Kerr modes with pair creation on a triangle with a tail

The a are boson annihilation operators, with no limit on the numbers n = a†a. Enclose the lowest eigenvalue E₀ of
  (a) H = a₁†a₁ + a₂†a₂ − 2a₃†a₃ − 8a₄†a₄ + 2a₁†²a₁² + 2a₂†²a₂² + 2a₃†²a₃² + 2a₄†²a₄² − (8a₁ + 8a₂ + 6a₃ + 6a₄ + 3a₁a₂ + 6a₁a₃ + 6a₂a₃ + 6a₃a₄ + h.c.)
  (b) H = −8a₁†a₁ − 8a₂†a₂ − 8a₃†a₃ + a₄†a₄ + 3a₁†²a₁² + 3a₂†²a₂² + a₃†²a₃² + a₄†²a₄² − (6a₁ + 6a₂ + 6a₃ + 6a₄ + 4a₁a₂ + 4a₁a₃ + 4a₂a₃ + 2a₃a₄ + h.c.)
  (c) H = −4a₁†a₁ − 4a₂†a₂ + 6a₃†a₃ − 4a₄†a₄ + 2a₁†²a₁² + 2a₂†²a₂² + a₃†²a₃² + a₄†²a₄² − (8a₁ + 8a₂ + 3a₃ + 8a₄ + 4a₁a₂ + 2a₁a₃ + 2a₂a₃ + 2a₃a₄ + h.c.)
  (d) H = −8a₁†a₁ − 8a₂†a₂ − 8a₃†a₃ + 6a₄†a₄ + a₁†²a₁² + a₂†²a₂² + 2a₃†²a₃² + 3a₄†²a₄² − (3a₃ + 3a₄ + 4a₁a₂ + 4a₁a₃ + 4a₂a₃ + 2a₃a₄ + h.c.)

Bounds are rounded outwards (lower ones down, upper ones up). Percentages come from the rounded numbers as printed.

(a) With |A|² = A†A, put each term that changes the n's into a square:
  3|a₁ − a₂†|² = 3 + 3a₁†a₁ + 3a₂†a₂ − (3a₁a₂ + h.c.)
  (1/2)|4a₁ − 3a₃†|² = 9/2 + 8a₁†a₁ + (9/2)a₃†a₃ − (6a₁a₃ + h.c.)
  (1/2)|4a₂ − 3a₃†|² = 9/2 + 8a₂†a₂ + (9/2)a₃†a₃ − (6a₂a₃ + h.c.)
  6|a₃ − a₄†|² = 6 + 6a₃†a₃ + 6a₄†a₄ − (6a₃a₄ + h.c.)
  4|−2 + a₁|² = 16 + 4a₁†a₁ − (8a₁ + h.c.)
  4|−2 + a₂|² = 16 + 4a₂†a₂ − (8a₂ + h.c.)
  3|−2 + a₃|² = 12 + 3a₃†a₃ − (6a₃ + h.c.)
  3|−2 + a₄|² = 12 + 3a₄†a₄ − (6a₄ + h.c.)
Since a†²a² = n(n − 1), what is left is −74 and a function of each whole number n:
  2n₁(n₁ − 1) − 14n₁ ≥ −32, at n₁ = 4
  2n₂(n₂ − 1) − 14n₂ ≥ −32, at n₂ = 4
  2n₃(n₃ − 1) − 20n₃ ≥ −60, at n₃ = 5
  2n₄(n₄ − 1) − 17n₄ ≥ −45, at n₄ = 5
The squares are nonnegative, so adding all this gives E₀ ≥ −243.

For an upper bound, take coherent states with α = (1.8, 1.8, 2.2, 2), which replace each a and a† by its α. Then ⟨H⟩ = 3.24 + 3.24 − 2·4.84 − 8·4 + 2·10.4976 + 2·10.4976 + 2·23.4256 + 2·16 − 16·1.8 − 16·1.8 − 12·2.2 − 12·2 − 6·3.24 − 12·3.96 − 12·3.96 − 12·4.4 = −189.6384.

Hence −243 ≤ E₀ ≤ −189.6384, a gap of 28% of the trial energy's depth below the vacuum (at 0).

(b) Take
  4|a₁ − a₂†|² = 4 + 4a₁†a₁ + 4a₂†a₂ − (4a₁a₂ + h.c.)
  (2/3)|3a₁ − 2a₃†|² = 8/3 + 6a₁†a₁ + (8/3)a₃†a₃ − (4a₁a₃ + h.c.)
  (2/3)|3a₂ − 2a₃†|² = 8/3 + 6a₂†a₂ + (8/3)a₃†a₃ − (4a₂a₃ + h.c.)
  (1/3)|2a₃ − 3a₄†|² = 3 + (4/3)a₃†a₃ + 3a₄†a₄ − (2a₃a₄ + h.c.)
  3|−2 + a₁|² = 12 + 3a₁†a₁ − (6a₁ + h.c.)
  3|−2 + a₂|² = 12 + 3a₂†a₂ − (6a₂ + h.c.)
  2|−3 + a₃|² = 18 + 2a₃†a₃ − (6a₃ + h.c.)
  3|−2 + a₄|² = 12 + 3a₄†a₄ − (6a₄ + h.c.)
What is left is −199/3 and
  3n₁(n₁ − 1) − 21n₁ ≥ −48, at n₁ = 4
  3n₂(n₂ − 1) − 21n₂ ≥ −48, at n₂ = 4
  n₃(n₃ − 1) − (50/3)n₃ ≥ −78, at n₃ = 9
  n₄(n₄ − 1) − 5n₄ ≥ −9, at n₄ = 3
So E₀ ≥ −748/3 ≥ −249.3334.

For an upper bound, take coherent states with α = (2, 2, 3, 1.5). Then ⟨H⟩ = −8·4 − 8·4 − 8·9 + 2.25 + 3·16 + 3·16 + 81 + 5.0625 − 12·2 − 12·2 − 12·3 − 12·1.5 − 8·4 − 8·6 − 8·6 − 4·4.5 = −199.6875.

Hence −249.3334 ≤ E₀ ≤ −199.6875, a gap of 25% of the trial energy's depth below the vacuum (at 0).

(c) Take
  4|a₁ − a₂†|² = 4 + 4a₁†a₁ + 4a₂†a₂ − (4a₁a₂ + h.c.)
  2|a₁ − a₃†|² = 2 + 2a₁†a₁ + 2a₃†a₃ − (2a₁a₃ + h.c.)
  2|a₂ − a₃†|² = 2 + 2a₂†a₂ + 2a₃†a₃ − (2a₂a₃ + h.c.)
  |2a₃ − a₄†|² = 1 + 4a₃†a₃ + a₄†a₄ − (2a₃a₄ + h.c.)
  4|−2 + a₁|² = 16 + 4a₁†a₁ − (8a₁ + h.c.)
  4|−2 + a₂|² = 16 + 4a₂†a₂ − (8a₂ + h.c.)
  (1/2)|−3 + 2a₃|² = 9/2 + 2a₃†a₃ − (3a₃ + h.c.)
  4|−2 + a₄|² = 16 + 4a₄†a₄ − (8a₄ + h.c.)
What is left is −123/2 and
  2n₁(n₁ − 1) − 14n₁ ≥ −32, at n₁ = 4
  2n₂(n₂ − 1) − 14n₂ ≥ −32, at n₂ = 4
  n₃(n₃ − 1) − 4n₃ ≥ −6, at n₃ = 2
  n₄(n₄ − 1) − 9n₄ ≥ −25, at n₄ = 5
So E₀ ≥ −313/2 = −156.5.

For an upper bound, take coherent states with α = (2, 2, 1.5, 2). Then ⟨H⟩ = −4·4 − 4·4 + 6·2.25 − 4·4 + 2·16 + 2·16 + 5.0625 + 16 − 16·2 − 16·2 − 6·1.5 − 16·2 − 8·4 − 4·3 − 4·3 − 4·3 = −122.4375.

Hence −156.5 ≤ E₀ ≤ −122.4375, a gap of 28% of the trial energy's depth below the vacuum (at 0).

(d) Take
  4|a₁ − a₂†|² = 4 + 4a₁†a₁ + 4a₂†a₂ − (4a₁a₂ + h.c.)
  4|a₁ − a₃†|² = 4 + 4a₁†a₁ + 4a₃†a₃ − (4a₁a₃ + h.c.)
  4|a₂ − a₃†|² = 4 + 4a₂†a₂ + 4a₃†a₃ − (4a₂a₃ + h.c.)
  (1/3)|2a₃ − 3a₄†|² = 3 + (4/3)a₃†a₃ + 3a₄†a₄ − (2a₃a₄ + h.c.)
  (3/2)|−2 + a₃|² = 6 + (3/2)a₃†a₃ − (3a₃ + h.c.)
  3|−1 + a₄|² = 3 + 3a₄†a₄ − (3a₄ + h.c.)
What is left is −24 and
  n₁(n₁ − 1) − 16n₁ ≥ −72, at n₁ = 8
  n₂(n₂ − 1) − 16n₂ ≥ −72, at n₂ = 8
  2n₃(n₃ − 1) − (113/6)n₃ ≥ −325/6, at n₃ = 5
  3n₄(n₄ − 1) ≥ 0, at n₄ = 0
So E₀ ≥ −1333/6 ≥ −222.1667.

For an upper bound, take coherent states with α = (2.8, 2.8, 2.2, 0.8). Then ⟨H⟩ = −8·7.84 − 8·7.84 − 8·4.84 + 6·0.64 + 61.4656 + 61.4656 + 2·23.4256 + 3·0.4096 − 6·2.2 − 6·0.8 − 8·7.84 − 8·6.16 − 8·6.16 − 4·1.76 = −175.6288.

Hence −222.1667 ≤ E₀ ≤ −175.6288, a gap of 26% of the trial energy's depth below the vacuum (at 0).